NH⁷⁺ at a bond length of 0.8: a short moment bootstrap, with its complete proof

An electron moves around two fixed nuclei on the z axis: A, of charge 7, at z = −0.4, and B, of charge 1, at z = 0.4. Its distances are a from A and b from B. E is the ground-state energy. In atomic units, without the constant Coulomb energy between A and B,
  H = −∇²/2 + V, with V = −7/a − 1/b.
A large variational calculation gives E ≈ −25.7525 (computed), and the continuum starts at 0. The task is to bound E from both sides without a basis set, by a proof that can be checked by hand.

Use the prolate spheroidal coordinates λ = 5(a + b)/4 and μ = 5(a − b)/4, and let p = λ² − μ², so that λ ≥ 1, −1 ≤ μ ≤ 1 and V = 15μ/p − 20λ/p. The lowest state is unique and has no nodes, so it is a function of λ and μ. With Δ = ∇²,
  |∇λ|² = 25(λ² − 1)/(4p), |∇μ|² = 25(1 − μ²)/(4p), ∇λ·∇μ = 0, Δλ = 25λ/(2p), Δμ = −25μ/(2p).

Let ψ be the lowest state, ⟨X⟩ the mean of X with weight |ψ|², and g = ∇ ln ψ. For any function f, ⟨f(H − E)⟩ = 0, which after integrating by parts reads
  ⟨f|g|²/2 + f(V − E) − Δf/4⟩ = 0.
For any vector field Y, integrating by parts gives
  ⟨Y·g + div Y/2⟩ = 0,
where div(h∇v) = ∇h·∇v + hΔv. Here Y and ∇f must stay bounded near the charges, have no jumps, and grow at most like a power, so that no boundary term is left. The bootstrap keeps a few of these identities, forgets that they come from a wave function, and allows any probability distribution of the configuration and of g that satisfies them. The bound is the lowest energy of any allowed distribution. An identity that this distribution already satisfies can't improve it alone. One that it violates may not either, if other distributions tie with it. To prove a bound, add the identities with multipliers, so that f and Y become sums. Completing the square in g gives
  ⟨f(V − E) − Δf/4 + div Y/2 − |Y|²/(2f)⟩ ≤ 0, provided that f ≥ 0.
So if the function in these brackets is nowhere negative with E₀ in place of E, then (E − E₀)⟨f⟩ ≥ 0, and E ≥ E₀. “Proved” means that this was verified rigorously for all configurations by Bernstein subdivision. Proved bounds are rounded outwards, the window comes from the printed bounds, and its percentage is rounded up. Limits are for ε → 0⁺, and a vanishing probability can still add to a mean that is large there. The distributions are rounded, so they meet even the kept identities only to within about 3% of their terms.

Each round scans a list of 18 simple identities for single additions, taking each f with its matching Y. It also looks for groups, by adding all the identities up to some degree and, if they gain, dropping the least useful in turn. It sets aside additions that gain too little, are numerically doubtful, or would bring more than 6 new identities or 12 in all. Of the rest it keeps the one with the largest estimate of ln(old gap/new gap)/(n + 1), even if another has a better bound. Here n is the number of identities added, and the gap is to the computed E. Any other additions shown are picked afterwards, and only if their bounds are worse and don't nearly tie. The tests on the distributions also come afterwards, and play no part in the choice.

Start with (1) and (2):
  (1) f = 1: ⟨|g|²⟩/2 + 15⟨μ/p⟩ − 20⟨λ/p⟩ − E = 0.
  (2) Y = ∇λ: ⟨∇λ·g⟩ + 25⟨λ/p⟩/4 = 0.
With f = 1 and Y = 5.6∇λ, E ≥ −98 is proved.
The allowed distribution with the lowest energy is about this one (computed), which no wave function has:
  probability 1 at λ = 1/ε + 1, μ = 0 (far away, in the midplane), with g = −5.6∇λ
  probability 11ε at λ = 1, μ = ε − 1 (at A), with g = −5.6∇λ

Round 1. Some of the candidate identities, tested on this distribution with E = −98:
  (3) Y = ∇μ: ⟨∇μ·g⟩ − 25⟨μ/p⟩/4 = 0.
    Here the left side is 0 + 34.4 ≈ 34.4.
  (4) Y = μ∇μ: ⟨μ∇μ·g⟩ + 25⟨1/p⟩/8 − 75⟨μ²/p⟩/8 = 0.
    Here the left side is 0 + 17.2 − 51.6 ≈ −34.4.
  (5) f = μ: ⟨μ|g|²⟩/2 + 25⟨μ/p⟩/8 − 20⟨λμ/p⟩ + 15⟨μ²/p⟩ − E⟨μ⟩ = 0.
    Here the left side is 0 − 17 + 110 + 83 + 0 ≈ 176.
  (6) Y = μ∇λ: ⟨μ∇λ·g⟩ + 25⟨λμ/p⟩/4 = 0.
    Here the left side is 0 − 34.4 ≈ −34.4.
  (7) f = λ: ⟨λ|g|²⟩/2 − 25⟨λ/p⟩/8 − 20⟨λ²/p⟩ + 15⟨λμ/p⟩ − E⟨λ⟩ = 0.
    Here the left side tends to +∞.
  (8) Y = λ∇λ: ⟨λ∇λ·g⟩ + 75⟨λ²/p⟩/8 − 25⟨1/p⟩/8 = 0.
    Here the left side tends to −∞.
Adding identities to those kept so far would give (computed):
  (3) and (4): E ≥ −26.2
  (3): E ≥ −32.0
  (4): E ≥ −29.8
  (5) and (6): E ≥ −89.9
  (7) and (8): E ≥ −91.1
Keep (3) and (4). With f = 1 and Y = 2.85∇λ + (2.42 − 0.38μ)∇μ, E ≥ −26.25 is proved.
The allowed distribution with the lowest energy is about this one (computed), which no wave function has:
  probability 0.957 at λ = 1.191, μ = −0.85 (0.14 from A), with g = −2.85∇λ − 2.74∇μ
  probability 0.043 at λ = 1.19, μ = 1 (on the axis, 0.076 from B), with g = −2.85∇λ − 2.04∇μ

Round 2. Some of the candidate identities, tested on this distribution with E = −26.25:
  (9) Y = μ²∇μ: ⟨μ²∇μ·g⟩ + 25⟨μ/p⟩/4 − 25⟨μ³/p⟩/2 = 0.
    Here the left side is −4.72 − 6.66 + 9.26 ≈ −2.12.
  (7) as above.
    Here the left side is 29.4 − 5.5 − 41.9 − 19.0 + 31.3 ≈ −5.7.
  (8) as above.
    Here the left side is −13.1 + 19.7 − 4.6 ≈ 2.0.
  (5) as above.
    Here the left side is −18.9 − 3.3 + 25.4 + 16.5 − 20.2 ≈ −0.5.
  (6) as above.
    Here the left side is 7.95 − 7.93 ≈ 0.02.
Adding identities to those kept so far would give (computed):
  (9): E ≥ −25.86
  (7) and (8): no gain (meaning under about 1% of what is left to gain)
  (5) and (6): E ≥ −25.91
Keep (9). The optimum is near f = 1 and Y = 2.82∇λ + (2.58 − 0.385μ − 0.181μ²)∇μ.
The search goes on, and adds identities in one more round. A short proof is then sought for each round in turn, from the last back, and this is the latest round that gives one. The best bound proved along the way, by Bernstein subdivision, is E ≥ −25.7683, with f = 1 − 0.3898μ + 0.004λ² − 0.2604μ² and Y = (2.7807 + 0.058λ − 1.1μ − 0.75μ²)∇λ + (2.4911 − 1.534μ − 0.797μ²)∇μ.

No short proof is found for E₀ = −25.87, so settle for E₀ = −25.9. Try larger and larger scales for the multipliers, rounding them to whole numbers one at a time and optimizing the rest again. The shortest proof found has f = 70 and Y = 198∇λ + (181 − 27μ − 13μ²)∇μ. Then
  Δf = 0
  div Y = −25(27 − 396λ + 388μ − 81μ² − 52μ³)/(4p)
  |Y|² = 245025(λ² − 1)/p + 25(1 − μ²)(181 − 27μ − 13μ²)²/(4p)
  U = f(V − E₀) − Δf/4 + div Y/2 = 0.125(14504p − 25(27 + 52λ + 52μ − 81μ² − 52μ³))/p
No term of f is negative, so it remains to show that 2fU ≥ |Y|². Multiply by D = 4(λ² − μ²), which is positive:
  2DU = −675 − 1300λ − 1300μ + 14504λ² − 12479μ² + 1300μ³
  D|Y|² = −161075 − 244350μ + 980100λ² − 918450μ² + 261900μ³ + 103650μ⁴ − 17550μ⁵ − 4225μ⁶
  N = D(2fU − |Y|²) = 113825 − 91000λ + 153350μ + 35180λ² + 44920μ² − 170900μ³ − 103650μ⁴ + 17550μ⁵ + 4225μ⁶
N/(Df²) is lowest near λ = 1.3, μ = −1, so try simple squares, including some that are small there, along with factors that can't be negative in any configuration, and choose among them by linear programming:
  N = 55(1 − μ²)(2 + 3μ)²(603 + 17μ²)/3 + 3440(4 − 3λ)² + 600(1 − μ)(1 − μ²)(2 + 3μ)² + 5μ²(1 − μ²)(100 + 183μ²) + 7945(1 + μ)²(1 − μ²)² + 4220(λ − 1)² + 130μ²/3 + 50μ⁴/3
In the final forms, every term is a product of squares and of factors that are nonnegative in the allowed ranges, so N ≥ 0 everywhere, and E ≥ −25.9.

For an upper bound, try ψ = P exp(−S), with S = αλ and P a polynomial. With the parameters optimized (computed), a constant polynomial gives −13.347. Add up to three more terms, one at a time, for as long as each closes at least 5% of the gap to the computed E and leaves the working short.
For the first of them, 10 candidates are tried. The best, and a few of those that do clearly worse, would give:
  λμ²: −14.081
  μ³: −18.538
  λ³: −13.348
  μ: −19.919
Keep μ.
The other nine are tried for the next term, and are listed in the same way:
  μ³: −20.228
  λ²μ²: −23.229
  μ²: −24.018
  λμ²: −23.804
  λ³: −19.919
Keep μ².
The other eight are tried for the next term, and are listed in the same way:
  λ: −24.018
  λ²: −24.018
  μ³: −25.446
  λ³: −24.018
Keep μ³.

Take S = 11λ/4 and P = 2 − 6μ + 14μ² − 11μ³. By the variational principle E ≤ ⟨WP² + |∇P|²/2⟩/⟨P²⟩, where ⟨X⟩ is now the mean of X with weight exp(−2S). Here
  W = V + ΔS/2 − |∇S|²/2 = 5(605 − 72λ + 384μ − 605λ²)/(128p)
  P² = 4 − 24μ + 92μ² − 212μ³ + 328μ⁴ − 308μ⁵ + 121μ⁶
  |∇P|²/2 = 25(36 − 336μ + 1144μ² − 1512μ³ − 91μ⁴ + 1848μ⁵ − 1089μ⁶)/(8p)
The volume element is proportional to λ² − μ², with μ from −1 to 1 and λ from 1 to ∞. Every integrand is then a polynomial times exp(−kλ), and the integrals Aₙ of λⁿ exp(−kλ) obey Aₙ = A₀ + nAₙ₋₁/k.
With the exact means, ⟨P²⟩ ≈ 80.2940 and ⟨WP² + |∇P|²/2⟩ ≈ −2042.55, which proves E ≤ −25.438.

Together, −25.9 ≤ E ≤ −25.438, a window of 0.462. The continuum starts at 0, so the state is bound, and the window is at most 1.9% of its binding energy.